Temple and Schur bounds for Fe₃ as a triangle

All 3 sites are Fe³⁺ (s = 5/2). H = Σ J Sᵢ·Sⱼ over 3 bonds (model values, cm⁻¹):
J = 20 on 1–2
J = 16 on 1–3
J = 15 on 2–3
Bound E(S), the lowest energy of total spin S, and find the ground state's spin.

Bounds are rounded outwards (lower ones down, upper ones up), and the terms of Schur's sum are rounded up. Errors and differences come from the printed numbers.

With S(…) summing spins, H is H₀ = 20 S₁·S₂ + 15 S(1,2)·S₃ plus V = S₁·S₃. If S(1,2) has spin a, H₀ has Kambe's levels ε = 2.5 a(a+1) + 7.5 S(S+1) − 240.625. Also S₁·S₃ ≥ −(5/2)×(5/2 + 1) = −8.75.

By Weyl, a sector's nth level is at least its nth ε − 8.75; ρ is this bound for n = 2. Its first Kambe state has ⟨H⟩ = η ≥ E, where each bond of V adds J × projection factors × the dot product of the groups it joins. V's squared elements w to other states follow from 6j symbols, and only nonzero ones are listed. Temple gives E ≥ η − Σw/(ρ − η) if η < ρ. The Schur complement gives E ≥ L if L < ρ and Σ w/(ε − 8.75 − L) ≤ η − L.

S = 3/2, 4 multiplets: a = 1 at ε = −207.5, 2 at −197.5, 3 at −182.5, 4 at −162.5.
  η = −207.5 + 1×(1/2)×(−7/2) = −209.25, and ρ = −206.25.
  To a = 2 at −197.5: w = 42/5 = 8.4
  Temple: E ≥ −209.25 − 8.4/3 ≥ −212.050.
  Schur: L = −211.014 works, as 8.4/4.764 ≤ 1.7633 ≤ 1.764.

S = 1/2, 2 multiplets: a = 2 at ε = −220, 3 at −205.
  η = −220 + 1×(1/2)×(−7) = −223.5, and ρ = −213.75.
  To a = 3 at −205: w = 27/16 = 1.6875
  Temple: E ≥ −223.5 − 1.6875/9.75 ≥ −223.674.
  Schur: L = −223.671 works, as 1.6875/9.921 ≤ 0.1701 ≤ 0.171.

Diagonalization certifies −210.12415 ≤ E(3/2) ≤ −210.12414. Errors from that upper end, relative to η − E ≈ −209.25 + 210.12414 = 0.87414, with Schur and Ritz keeping the lowest Kambe states exactly:
  Weyl: ≥ −216.25 (701%)
  Temple: ≥ −212.050 (220%)
  1 state: ≥ −211.014 (102%), ≤ −209.25 (100%)
  2 states: ≥ −210.1294 (0.60%), ≤ −210.102 (2.5%)
  3 states: ≥ −210.12415 (<0.01%), ≤ −210.12408 (<0.01%)
With the true second level, about −199.833, in place of ρ, Temple's formula would give −209.25 − 8.4/9.417 ≈ −210.142, an error of 2.0%.

For other spins Weyl gives E(5/2) ≥ −183.75 from a = 0, E(7/2) ≥ −126.25 from a = 1, E(9/2) ≥ −48.75 from a = 2, and no less for the rest. So S = 1/2 is lowest, by between −210.12415 + 223.5 = 13.37585 and −210.12414 + 223.671 = 13.54686 cm⁻¹.